A donor and its image at an impenetrable interface

Let r₁ and r₂ be the distances from z = −0.25 and z = 0.25 on the axis. An electron is kept to z > 0, with ψ = 0 on the boundary and H = −½∇² + 0.5/r₁ − 1/r₂ (its own image is neglected), in effective atomic units. Enclose E, the lowest level that is even in y, in the continuum (y, z) plane.

Bounds are rounded outwards (lower ones down, upper ones up), as are the least and greatest ratios before they are added. Gaps come from the printed numbers.

Removing the wall and the repulsion gives E ≥ −2.

With ξ, η = (r₁ ± r₂)/0.5 and ψ = f(ξ)g(η), 2r₁r₂(H − ε)ψ/ψ = α(ξ) + β(η), where
  αf = (1 − ξ²)f″ − ξf′ − (0.125εξ² + 0.25ξ)f,
  βg = (η² − 1)g″ + ηg′ + (0.125εη² − 0.75η)g.
For positive f and g that vanish at the wall, min α + min β ≥ 0 proves E ≥ ε, and max α + max β ≤ 0 proves E ≤ ε, since (H − ε)ψ/ψ then has one sign (Barta). Write ε = −p²/0.125. Put t = (ξ − 1)/(ξ + 1) in f and η = 1 − t in g, with derivatives in t from now on. The form f = e^(−pξ)(ξ + 1)^σ u(t), with σ = 0.125/p − 0.5, keeps α bounded. When a quotient's numerator and denominator are expanded in t^j(1 − t)^(n − j), it is a weighted mean of the ratios of their coefficients.

At p = 0.128:
  αu = −(t − 2t² + t³)u″ − (0.5 − 1.558875t + 0.546875t²)u′ − (0.34389725 − 0.01116943359375t)u,
  u = 1,
  α = −0.34389725 + 0.01116943359375t,
  with ratios −0.34389725/1 ≈ −0.34390, −0.33272781640625/1 ≈ −0.33273.
  βg = −(2t − t²)g″ − (1 − t)g′ − (0.766384 − 0.782768t + 0.016384t²)g, and a finite β needs g″(1) = 0,
  g = (1 − t)(90 − 10t + 2t² + 3t³ − 2t⁴ + t⁵) = 90 − 100t + 12t² + t³ − 5t⁴ + 3t⁵ − t⁶,
  β = (31.02544 + 6.11296t − 49.835008t² + 109.430224t³ − 101.151696t⁴ + 33.618928t⁵ + 0.815536t⁶ − 0.016384t⁷)/(90 − 10t + 2t² + 3t³ − 2t⁴ + t⁵),
  with ratios 31.02544/90 ≈ 0.34473, 223.29104/620 ≈ 0.36015, 638.376992/1832 ≈ 0.34846, 1037.839984/3013 ≈ 0.34445, 1046.36872/2980 ≈ 0.35113, 631.623744/1773 ≈ 0.35625, 207/588 ≈ 0.35204, 30/84 ≈ 0.35714.
Since −0.3439 + 0.3444 > 0, E ≥ −0.13108.

At p = 0.125:
  αu = −(t − 2t² + t³)u″ − (0.5 − 1.5t + 0.5t²)u′ − 0.359375u,
  u = 1,
  α = −0.359375,
  with ratios −0.359375/1 ≈ −0.35938.
  64βg = −(128t − 64t²)g″ − (64 − 64t)g′ − (49 − 50t + t²)g,
  g = (1 − t)(58 − 7t + 3t² − t³ + t⁴) = 58 − 65t + 10t² − 4t³ + 2t⁴ − t⁵,
  β = (1318 − 597t + 2005t² − 3122t³ + 1498t⁴ + 51t⁵ − t⁶)/[64(58 − 7t + 3t² − t³ + t⁴)],
  with ratios 1318/3712 ≈ 0.35506, 7311/21824 ≈ 0.33500, 18790/53632 ≈ 0.35035, 25288/70464 ≈ 0.35888, 17962/52224 ≈ 0.34394, 6624/20736 ≈ 0.31944, 1152/3456 ≈ 0.33333.
Since −0.3593 + 0.3589 < 0, E ≤ −0.12500.

Polynomials fitted to flatten α and β do better, and are checked exactly. Numerical solutions guide the fits and each ε. The ranges are taken at ε ≈ E, and gaps are relative to the free level's binding 2 for charge 1. Degree 2 was dropped as too coarse.
degree | range of α | range of β | lower | upper | relative gap | seconds
3 | 6.5e-5 | 0.19 | −0.162 | −0.096 | 0.033 | 0.2
4 | 2.4e-5 | 0.039 | −0.135 | −0.121 | 0.0070 | 0.2
6 | 3.7e-6 | 0.0015 | −0.12823 | −0.12775 | 2.4e-4 | 0.1
8 | 7.1e-7 | 5.0e-5 | −0.128008 | −0.127991 | 8.5e-6 | 0.2
11 | 7.4e-8 | 3.0e-7 | −0.12799956 | −0.12799943 | 6.5e-8 | 0.2
α and β approach the separation constants −0.3493 and 0.3493 (uncertified).

Varying the nucleus's z:
nucleus's z | lower | upper
0.175 | −0.0851 | −0.0850
0.225 | −0.1084 | −0.1083
0.25 | −0.1280 | −0.1279
0.35 | −0.3191 | −0.3190